Sturmian bounds for LiH₄⁶⁺ as an uneven chain

Nuclei 1–5, of charges 1, 1, 1, 1, 3, are fixed on the z axis at 0, 0.6, 1.2, 1.8 and 2.7. An electron in ℝ³, at distances r₁, …, r₅ from them, has H = −½Δ − 1/r₁ − 1/r₂ − 1/r₃ − 1/r₄ − 3/r₅ in atomic units. We enclose its ground energy E.

Bounds are rounded outwards (lower ones down, upper ones up), and the ratios Mv/v up for E's lower bound and down for its upper one. Gaps and percentages of −E come from the printed bounds.

The point group is C∞v, and no two sites are equivalent. The table gives the distances Rᵢⱼ, the potential of the other charges Zⱼ, and ⟨H⟩ (rounded up) in each nucleus's own 1s orbital. Distances, overlaps and matrices are shown rounded, but used unrounded.
site | to 1 | to 2 | to 3 | to 4 | to 5 | Σ Zⱼ/Rᵢⱼ | 1s energy
1 | 0 | 0.6 | 1.2 | 1.8 | 2.7 | 4.17 | −3.63
2 | 0.6 | 0 | 0.6 | 1.2 | 2.1 | 5.60 | −4.25
3 | 1.2 | 0.6 | 0 | 0.6 | 1.5 | 6.17 | −4.64
4 | 1.8 | 1.2 | 0.6 | 0 | 0.9 | 6.39 | −4.82
5 | 2.7 | 2.1 | 1.5 | 0.9 | 0 | 2.62 | −7.10
Site 5 gives E ≤ −7.10, and merging all 7 units of charge gives E ≥ −24.5.

In the inner product of −½Δ + k²/2, k/rᵢ = Σₙ Pᵢₙ/n, where Pᵢₙ projects on the n² Sturmians of shell n about site i (hydrogen orbitals, all with exponent k). So H ≥ −k²/2 exactly when K = Σ ZᵢPᵢₙ/n is at most k (Birman–Schwinger). Past shell N, replacing 1/n by 1/(N+1) raises K and gives a lower bound on E, while replacing it by 0 gives an upper bound. As Σₙ Pᵢₙ = 1, either leaves a finite matrix.

For N = 1, K ≤ 3.5 + ½Σ ZᵢPᵢ₁, and that sum's nonzero eigenvalues are those of Mᵢⱼ = S(Rᵢⱼ)Zⱼ, with the overlap S(R) = (1+kR)e^(−kR). For a positive v, the top one lies between the least and greatest (Mv)ᵢ/vᵢ (Collatz–Wielandt). At k = 5.1, S(0.6) = 0.190, S(0.9) = 0.057, S(1.2) = 0.016, S(1.5) = 0.0041, S(1.8) = 0.0010 and the rest are under 0.0005. Here are M and a v:
M | 1 | 2 | 3 | 4 | 5 | v | Mv/v
1 | 1 | 0.190 | 0.016 | 0.001 | <0.001 | 1 | 1.208
2 | 0.190 | 1 | 0.190 | 0.016 | 0.001 | 1 | 1.398
3 | 0.016 | 0.190 | 1 | 0.190 | 0.012 | 1 | 1.409
4 | 0.001 | 0.016 | 0.190 | 1 | 0.170 | 1 | 1.378
5 | <0.001 | <0.001 | 0.004 | 0.057 | 3 | 1 | 3.062
So K ≤ 3.5 + 3.062/2 ≤ 5.1, and E ≥ −13.005.
For the upper bound, K ≥ Σ ZᵢPᵢ₁. At k = 3.05, S(0.6) = 0.454, S(0.9) = 0.241, S(1.2) = 0.120, S(1.5) = 0.057, S(1.8) = 0.027, S(2.1) = 0.012 and S(2.7) = 0.0024. Here are M and a v:
M | 1 | 2 | 3 | 4 | 5 | v | Mv/v
1 | 1 | 0.454 | 0.120 | 0.027 | 0.007 | 0 | –
2 | 0.454 | 1 | 0.454 | 0.120 | 0.037 | 0 | –
3 | 0.120 | 0.454 | 1 | 0.454 | 0.172 | 0 | –
4 | 0.027 | 0.120 | 0.454 | 1 | 0.722 | 1 | 3.165
5 | 0.002 | 0.012 | 0.057 | 0.241 | 3 | 3 | 3.080
So K reaches 3.080 ≥ 3.05, and E ≤ −4.65125.

More shells, with k tuned, give these bounds in interval arithmetic. Only functions invariant under C∞v are needed, as the ground state is positive.
N | functions | tail 7/(N+1) | lower | upper | gap/(−E) | time
1 | 5 | 7/2 | −12.6 | −4.7 | 109% | 40 ms
2 | 15 | 7/3 | −9.53 | −5.45 | 56% | 30 ms
3 | 30 | 7/4 | −8.39 | −6.08 | 32% | 30 ms
4 | 50 | 7/5 | −7.87 | −6.47 | 19% | 30 ms
6 | 105 | 1 | −7.49 | −6.92 | 7.9% | 50 ms
8 | 180 | 7/9 | −7.37 | −7.09 | 3.9% | 80 ms
12 | 390 | 7/13 | −7.300 | −7.202 | 1.4% | 0.2 s
16 | 680 | 7/17 | −7.281 | −7.232 | 0.68% | 0.7 s
20 | 1050 | 1/3 | −7.273 | −7.245 | 0.39% | 2.2 s
From N = 12 to 20 the gap falls like N^−2.5. The upper bound passes site 5's −7.10 by N = 12. An uncertified Ritz calculation in 224 Gaussians gives −7.262.

A cut only misprices the weight beyond it. Here, uncertified, are the N = 20 trial state's weights ⟨Pᵢₙ⟩ in percent, the Gaussians' ⟨1/rᵢ⟩ = −∂E/∂Zᵢ, and the same derivative of the N = 2 lower bound.
site | n=1 | 2 | 3 | 4 | 5 | 6 | 7 | 8 | n>8 | ⟨1/rᵢ⟩ | at N=2
1 | <0.1 | 0.3 | 1.4 | 4.6 | 11.2 | 17.8 | 16.5 | 9.9 | 38.3 | 0.402 | 1.40
2 | 0.4 | 1.8 | 6.4 | 14.8 | 21.3 | 16.2 | 8.6 | 6.5 | 24.0 | 0.535 | 1.40
3 | 2.9 | 8.8 | 20.5 | 24.7 | 14.4 | 7.1 | 5.0 | 3.3 | 13.3 | 0.789 | 1.41
4 | 15.0 | 28.9 | 29.8 | 9.0 | 5.8 | 2.8 | 1.9 | 1.3 | 5.5 | 1.31 | 1.56
5 | 87.6 | 9.0 | 2.3 | 0.7 | 0.2 | 0.1 | <0.1 | <0.1 | 0.1 | 2.81 | 4.20
So ⟨−½Δ⟩ ≈ −7.262 + 0.402 + 0.535 + 0.789 + 1.31 + 3×2.81 ≈ 4.2. Cutting only some sites from 16 shells to 2 drops the lower bound from −7.281 to −7.936 for {1} (9.0% of −E), −7.823 for {2} (7.5%), −7.645 for {3} (5.0%), −7.430 for {4} (2.1%) and −7.298 for {5} (0.23%).

Changing the charge of {4}, at N = 16:
charge | E
0.25 | [−6.353, −6.299]
0.5 | [−6.652, −6.599]
0.75 | [−6.960, −6.910]
1 | [−7.281, −7.232]
1.25 | [−7.617, −7.571]
1.5 | [−7.973, −7.931]
E is concave in it, with slope −⟨1/r₄⟩. So the chords from 1 to 0.25 and 1.5 prove 1.1 ≤ ⟨1/r₄⟩ ≤ 1.49.